Ground-state bootstrap of a Kerr oscillator with one- and two-photon driving

A bosonic mode a has, with no cut-off on the number of quanta,
  H = a†²a² − (a† + a) + (a†² + a²).
Bound its lowest eigenvalue E₀ on both sides.

Bounds, including derived ones, are rounded outwards (lower ones down, upper ones up). Widths and growth factors come from the printed numbers, and keep two significant digits.

Means are taken in a ground state, averaged over complex conjugation, so they are real. The equation of motion is
  [a, H] = 2a†a² + 2a† − 1
For y(m, n) = ⟨a†ᵐaⁿ⟩, stationarity is the recursion
  2(m − n) y(m + 1, n + 1) − 2n y(m + 1, n − 1) + (m − n)(m + n − 1) y(m, n) + 2m y(m − 1, n + 1) + n y(m, n − 1) − m y(m − 1, n) − n(n − 1) y(m, n − 2) + m(m − 1) y(m − 2, n) = 0
Some of its first cases, as ⟨[O, H]⟩ = 0, are
  O = a: 2⟨a†a²⟩ + 2⟨a⟩ − 1 = 0
  O = a²: 4⟨a†a³⟩ + 2⟨a²⟩ + 4⟨a†a⟩ − 2⟨a⟩ + 2 = 0
  O = a†a²: 2⟨a†²a³⟩ − 2⟨a³⟩ + 6⟨a†a²⟩ + ⟨a²⟩ − 2⟨a†a⟩ + 2⟨a⟩ = 0
  O = a³: 6⟨a†a⁴⟩ + 6⟨a³⟩ + 6⟨a†a²⟩ − 3⟨a²⟩ + 6⟨a⟩ = 0
No operator lowers the ground energy, so ⟨O†[H, O]⟩ ≥ 0:
  O = a: −2⟨a†²a²⟩ − 2⟨a²⟩ + ⟨a⟩ ≥ 0
  O = a†: 2⟨a†²a²⟩ + 2⟨a²⟩ + 4⟨a†a⟩ − ⟨a⟩ ≥ 0
  O = a†a: −4⟨a²⟩ + ⟨a⟩ ≥ 0
  O = a²: −4⟨a†³a³⟩ − 4⟨a†a³⟩ − 2⟨a†²a²⟩ + 2⟨a†a²⟩ − 2⟨a²⟩ ≥ 0
  O = a†²: 4⟨a†³a³⟩ + 4⟨a†a³⟩ + 26⟨a†²a²⟩ − 2⟨a†a²⟩ + 10⟨a²⟩ + 32⟨a†a⟩ − 4⟨a⟩ + 4 ≥ 0

For a short certificate, H equals −1.73 + v†Gv, where the positive pivots of G's Gaussian elimination show that it is a sum of squares:
  v = (a², a†a, a, a†, 1), G = [0.82, 0, −0.363, 0, 0.83; 0, 0.18, 0.236, 0.127, −0.374; −0.363, 0.236, 0.4749, 0.17, −0.86; 0, 0.127, 0.17, 0.0931, −0.267; 0.83, −0.374, −0.86, −0.267, 1.6369], pivots ≈ 0.82, 0.18, 0.0048, 9.5×10⁻⁴, 0.016
So E₀ ≥ −1.73.

By themselves, squares O†O with O above degree 2 add nothing, since their leading terms can't cancel. They count in the rows that impose both ⟨O†O⟩ ≥ 0 and ⟨O†[H, O]⟩ ≥ 0. The table has the least and greatest ⟨H⟩ that the constraints allow, for all O up to a degree, from exactly checked semidefinite duals. The width between them is relative to 0.324, the best upper bound's gain over the best coherent state, whose energy is about −1.25.

constraints | free moments | lower | upper | width | seconds
squares only | 8 | −1.612 | none | — | 0.02
both, degree 2 | 7 | −1.612 | −1.134 | 1.5 | 0.03
both, degree 3 | 10 | −1.5763 | −1.393 | 0.57 | 0.06
both, degree 4 | 13 | −1.574376345 | −1.574353 | 7.2×10⁻⁵ | 0.1
both, degree 5 | 16 | −1.574376345 | −1.574376344 | 3.1×10⁻⁹ | 0.2

A trial state with 70 oscillator states gives E₀ ≤ −1.574376344. With constraints left out at degree 4, each bound's distance from the opposite end of the best interval, [−1.574376345, −1.574376344], grows by the factor in brackets:

restriction | lower | upper
O above degree 2 only annihilates | −1.589 (×1.5×10⁷) | −1.395 (×7700)
O above degree 2 has at most one creation operator | −1.5743797 (×3400) | −1.519 (×2400)
⟨O†[H, O]⟩ ≥ 0 only to degree 3, stationarity kept | −1.57437652 (×180) | −1.57416 (×9.3)
⟨O†O⟩ only to degree 3 | −1.57450 (×1.2×10⁵) | −1.479 (×4100)

With ⟨H⟩ at most the trial state's energy, the constraints bound other means, beside uncertified values.

mean of | certified at degree 4 | an optimum with squares only
a†a | [0.96276, 0.96277] | 0.99
a†²a² | [0.67332, 0.67333] | 0.78
a† + a | [0.86928, 0.86929] | 0.87
a†² + a² | [−1.37843, −1.37842] | −1.52

The best coherent state, rounded to a = 0.3 + i, gives E₀ ≤ −1.231. On the Fock states |0⟩, |1⟩, |3⟩, |4⟩, |5⟩,
  H = [0, −1, 0, 0, 0; −1, 0, √6, 0, 0; 0, √6, 6, −2, 2√5; 0, 0, −2, 12, −√5; 0, 0, 2√5, −√5, 20],
and the vector (0.64, 1, −0.38, −0.04, 0.07) gives E₀ ≤ −1.5662. The ratio ⟨a†²a²⟩/⟨a†a⟩² is in [0.7264, 0.7265], so the number distribution is narrower than Poisson's. The variance of a + a† is in [0.7914, 0.7915], below the vacuum's 1.